Ground-state bootstrap of a soft mode with three components

On the whole of ℝ³, with ħ = 1, H = ½(p_x² + p_y² + p_z²) + V and
  V = (x² + y² + z²) + 0.25(x² + y² + z²)² − 2(x²y² + x²z² + y²z²) + 0.1(x² + y² + z²)³ − 0.5xy.
Bound the ground energy E₀ on both sides.

Bounds, including derived ones, are rounded outwards (lower ones down, upper ones up). Widths, growth factors and percentages come from the printed numbers, and keep two significant digits.

Expanded, V = 0.1x⁶ + 0.3x⁴y² + 0.3x⁴z² + 0.3x²y⁴ + 0.6x²y²z² + 0.3x²z⁴ + 0.1y⁶ + 0.3y⁴z² + 0.3y²z⁴ + 0.1z⁶ + 0.25x⁴ − 1.5x²y² − 1.5x²z² + 0.25y⁴ − 1.5y²z² + 0.25z⁴ + x² − 0.5xy + y² + z². The ground state is invariant under z → −z, (x, y) → (−x, −y) and (x, y) → (y, x). The partial derivatives of V are
  V_x = 0.6x⁵ + 1.2x³y² + 1.2x³z² + 0.6xy⁴ + 1.2xy²z² + 0.6xz⁴ + x³ − 3xy² − 3xz² + 2x − 0.5y
  V_y = 0.6x⁴y + 1.2x²y³ + 1.2x²yz² + 0.6y⁵ + 1.2y³z² + 0.6yz⁴ − 3x²y + y³ − 3yz² − 0.5x + 2y
  V_z = 0.6x⁴z + 1.2x²y²z + 1.2x²z³ + 0.6y⁴z + 1.2y²z³ + 0.6z⁵ − 3x²z − 3y²z + z³ + 2z
Stationarity, ⟨[H, O]⟩ = 0, gives
  O = xp_x: ⟨p_x²⟩ = 0.6⟨x⁶⟩ + 1.2⟨x⁴y²⟩ + 1.2⟨x⁴z²⟩ + 0.6⟨x²y⁴⟩ + 1.2⟨x²y²z²⟩ + 0.6⟨x²z⁴⟩ + ⟨x⁴⟩ − 3⟨x²y²⟩ − 3⟨x²z²⟩ + 2⟨x²⟩ − 0.5⟨xy⟩
  O = zp_z: ⟨p_z²⟩ = 0.6⟨x⁴z²⟩ + 1.2⟨x²y²z²⟩ + 1.2⟨x²z⁴⟩ + 0.6⟨y⁴z²⟩ + 1.2⟨y²z⁴⟩ + 0.6⟨z⁶⟩ − 3⟨x²z²⟩ − 3⟨y²z²⟩ + ⟨z⁴⟩ + 2⟨z²⟩
So E₀ = ⟨ε⟩, with ε = 0.4x⁶ + 1.2x⁴y² + 1.2x⁴z² + 1.2x²y⁴ + 2.4x²y²z² + 1.2x²z⁴ + 0.4y⁶ + 1.2y⁴z² + 1.2y²z⁴ + 0.4z⁶ + 0.75x⁴ − 4.5x²y² − 4.5x²z² + 0.75y⁴ − 4.5y²z² + 0.75z⁴ + 2x² − xy + 2y² + 2z².

Every state has ⟨O†O⟩ ≥ 0, and the ground state also has ⟨O†[H, O]⟩ ≥ 0, as O cannot lower its energy. For O = ∂_x + W, with a polynomial W, these are ⟨P⟩ ≥ 0 and ⟨N⟩ ≥ 0, where
  P = xV_x + W² − W_x, N = ½V_xx − 2WV_x + 0.5|∇W|², and likewise in the other variables.

From below:
  O = ∂_x + 1.4x − 0.19y + 0.33x³ + 0.04x²y − 0.3xy² − 0.26xz² + 0.02y³ − 0.03yz²: P₁ = 0.7089x⁶ + 0.0264x⁵y + 1.0036x⁴y² + 1.0284x⁴z² − 0.0108x³y³ − 0.0406x³yz² + 0.6916x²y⁴ + 1.3536x²y²z² + 0.6676x²z⁴ − 0.012xy⁵ + 0.0076xy³z² + 0.0156xyz⁴ + 0.0004y⁶ − 0.0012y⁴z² + 0.0009y²z⁴ + 1.924x⁴ − 0.0134x³y − 3.8552x²y² − 3.728x²z² + 0.17xy³ + 0.0148xyz² − 0.0076y⁴ + 0.0114y²z² + 2.97x² − 1.112xy + 0.3361y² + 0.26z² − 1.4
  O = ∂_y − 0.19x + 1.4y + 0.02x³ − 0.3x²y + 0.04xy² − 0.03xz² + 0.33y³ − 0.26yz²: P₂ = 0.0004x⁶ − 0.012x⁵y + 0.6916x⁴y² − 0.0012x⁴z² − 0.0108x³y³ + 0.0076x³yz² + 1.0036x²y⁴ + 1.3536x²y²z² + 0.0009x²z⁴ + 0.0264xy⁵ − 0.0406xy³z² + 0.0156xyz⁴ + 0.7089y⁶ + 1.0284y⁴z² + 0.6676y²z⁴ − 0.0076x⁴ + 0.17x³y − 3.8552x²y² + 0.0114x²z² − 0.0134xy³ + 0.0148xyz² + 1.924y⁴ − 3.728y²z² + 0.3361x² − 1.112xy + 2.97y² + 0.26z² − 1.4
  O = ∂_z + 1.4z − 0.32x²z + 0.02xyz − 0.32y²z + 0.33z³: P₃ = 0.7024x⁴z² − 0.0128x³yz² + 1.4052x²y²z² + 0.9888x²z⁴ − 0.0128xy³z² + 0.0132xyz⁴ + 0.7024y⁴z² + 0.9888y²z⁴ + 0.7089z⁶ − 3.896x²z² + 0.056xyz² − 3.896y²z² + 1.924z⁴ + 0.32x² − 0.02xy + 0.32y² + 2.97z² − 1.4
  ε − 0.49P₁ − 0.49P₂ − 0.5P₃ = 0.052443x⁶ − 0.007056x⁵y + 0.369352x⁴y² + 0.345472x⁴z² + 0.010584x³y³ + 0.02257x³yz² + 0.369352x²y⁴ + 0.370872x²y²z² + 0.378035x²z⁴ − 0.007056xy⁵ + 0.02257xy³z² − 0.021888xyz⁴ + 0.052443y⁶ + 0.345472y⁴z² + 0.378035y²z⁴ + 0.04555z⁶ − 0.189036x⁴ − 0.076734x³y − 0.721904x²y² − 0.730866x²z² − 0.076734xy³ − 0.042504xyz² − 0.189036y⁴ − 0.730866y²z² − 0.212z⁴ + 0.220011x² + 0.09976xy + 0.220011y² + 0.2602z² + 2.072
This is 2.06 plus a sum of squares, whose exact Gram blocks have sizes 2, 8 and 4.
Hence E₀ ≥ 2.06.

From above:
  O = ∂_x + 2.9x − 0.24y − 0.09x²y + 0.09y³ + 0.03yz²: N₄ = 0.108x⁷y + 0.108x⁵y³ + 0.18x⁵yz² − 0.108x³y⁵ − 0.072x³y³z² + 0.036x³yz⁴ − 0.108xy⁷ − 0.252xy⁵z² − 0.18xy³z⁴ − 0.036xyz⁶ − 3.48x⁶ + 0.468x⁵y − 6.96x⁴y² − 6.96x⁴z² − 0.144x³y³ − 0.024x³yz² − 3.48x²y⁴ − 6.96x²y²z² − 3.48x²z⁴ + 0.828xy⁵ + 1.296xy³z² + 0.468xyz⁴ − 4.29595x⁴ + 0.84x³y + 19.1019x²y² + 19.1973x²z² − 1.8xy³ − 1.56xyz² + 0.42645y⁴ + 0.6399y²z² + 0.30045z⁴ − 10.0784x² + 3.338xy − 1.8048y² − 1.5072z² + 5.2338
  O = ∂_y − 0.24x + 2.9y + 0.09x³ − 0.09xy² + 0.03xz²: N₅ = −0.108x⁷y − 0.108x⁵y³ − 0.252x⁵yz² + 0.108x³y⁵ − 0.072x³y³z² − 0.18x³yz⁴ + 0.108xy⁷ + 0.18xy⁵z² + 0.036xy³z⁴ − 0.036xyz⁶ + 0.828x⁵y − 3.48x⁴y² − 0.144x³y³ + 1.296x³yz² − 6.96x²y⁴ − 6.96x²y²z² + 0.468xy⁵ − 0.024xy³z² + 0.468xyz⁴ − 3.48y⁶ − 6.96y⁴z² − 3.48y²z⁴ + 0.42645x⁴ − 1.8x³y + 19.1019x²y² + 0.6399x²z² + 0.84xy³ − 1.56xyz² − 4.29595y⁴ + 19.1973y²z² + 0.30045z⁴ − 1.8048x² + 3.338xy − 10.0784y² − 1.5072z² + 5.2338
  O = ∂_z + 3z − 0.05xyz: N₆ = 0.06x⁵yz² + 0.12x³y³z² + 0.12x³yz⁴ + 0.06xy⁵z² + 0.12xy³z⁴ + 0.06xyz⁶ − 3.6x⁴z² − 0.3x³yz² − 7.2x²y²z² − 7.2x²z⁴ − 0.3xy³z² + 0.1xyz⁴ − 3.6y⁴z² − 7.2y²z⁴ − 3.6z⁶ + 0.3x⁴ + 0.60125x²y² + 19.80125x²z² + 0.2xyz² + 0.3y⁴ + 19.80125y²z² − 4.5z⁴ − 1.5x² − 0.15xy − 1.5y² − 10.5z² + 5.5
  −ε − 0.16N₄ − 0.16N₅ − 0.192N₆ = 0.1568x⁶ − 0.20736x⁵y + 0.4704x⁴y² + 0.6048x⁴z² + 0.04608x³y³ − 0.14592x³yz² + 0.4704x²y⁴ + 1.2096x²y²z² + 0.7392x²z⁴ − 0.20736xy⁵ − 0.14592xy³z² − 0.16896xyz⁴ + 0.1568y⁶ + 0.6048y⁴z² + 0.7392y²z⁴ + 0.2912z⁶ − 0.18848x⁴ + 0.1536x³y − 1.728048x²y² − 2.475792x²z² + 0.1536xy³ + 0.4608xyz² − 0.18848y⁴ − 2.475792y²z² + 0.017856z⁴ + 0.189312x² − 0.03936xy + 0.189312y² + 0.498304z² − 2.730816
This is −3.96 plus a sum of squares, whose exact Gram blocks have sizes 3, 8 and 4.
Hence E₀ ≤ 3.96.

Give weight 1 to x, y and z and weight 3 to each momentum. Both conditions, for all O up to a total weight, and stationarity, for products of two such O, form a semidefinite program in the moments. Its least and greatest ⟨H⟩ bound E₀, and its duals are checked exactly. The width between the bounds is relative to the zero-point energy, E₀ − min V ≈ 2.18.

constraints | free moments | lower | upper | width | seconds
⟨V⟩ with position moments only | 19 | −0.0001 | none | — | 0.04
weight 3, without ⟨O†[H, O]⟩ ≥ 0 | 19 | 2.07 | none | — | 0.08
weight 3 (23 operators) | 25 | 2.07 | 3.38 | 0.60 | 0.2
weight 4 (47 operators) | 56 | 2.153 | 2.282 | 0.059 | 0.4
weight 5 (86 operators) | 100 | 2.1806 | 2.1866 | 0.0028 | 1
weight 6 (150 operators) | 160 | 2.181643 | 2.18197 | 1.5×10⁻⁴ | 7
weight 7 (249 operators) | 254 | 2.18171167 | 2.1817149 | 1.5×10⁻⁶ | 36

Trial states give E₀ ≤ 2.193 (Hartree product) and E₀ ≤ 2.18171204 (24 oscillator states a variable). The bootstrap's upper bound passes the first at weight 5.

With constraints left out at weight 5, each bound's distance from the opposite end of the best interval, [2.18171167, 2.18171204], grows by the factor in brackets:

restriction | lower | upper
momenta appear in no product | 2.1741 (×6.8) | 2.90 (×150)
no O above weight 3 mixes variables | 2.128 (×48) | 2.58 (×81)
no O above weight 3 mixes three variables | 2.1803 (×1.3) | 2.1885 (×1.4)
⟨O†O⟩ only without momenta | 1.47 (×640) | 2.71 (×110)
⟨O†O⟩ only to weight 4 | 2.155 (×24) | 2.274 (×19)

The same constraints bound other means. The further columns are uncertified.

mean of | certified at weight 5 | a loose optimum at weight 3, without ⟨O†[H, O]⟩ ≥ 0 | Hartree product state
x² | [0.3122, 0.3152] | 0.35 | 0.31
z² | [0.3088, 0.3117] | 0.35 | 0.31
xy | [0.0312, 0.0339] | 0.045 | 0 within 10⁻⁴
y²z² | [0.0986, 0.1014] | 0.14 | 0.096
x⁴ | [0.2625, 0.2668] | 0.31 | 0.26
p_x² | [0.8256, 0.8293] | 0.76 | 0.83

The covariance of x and y is in [0.0312, 0.0339], so they are correlated. The variance of x is at least 0.312, so the dipole sum rule makes its polarizability at least 4 × 0.312² ≥ 0.389. A Gaussian with variances 0.29, 0.29 and 0.29 gives E₀ ≤ 2.2300, above the best upper bound by 2.2% of the zero-point energy.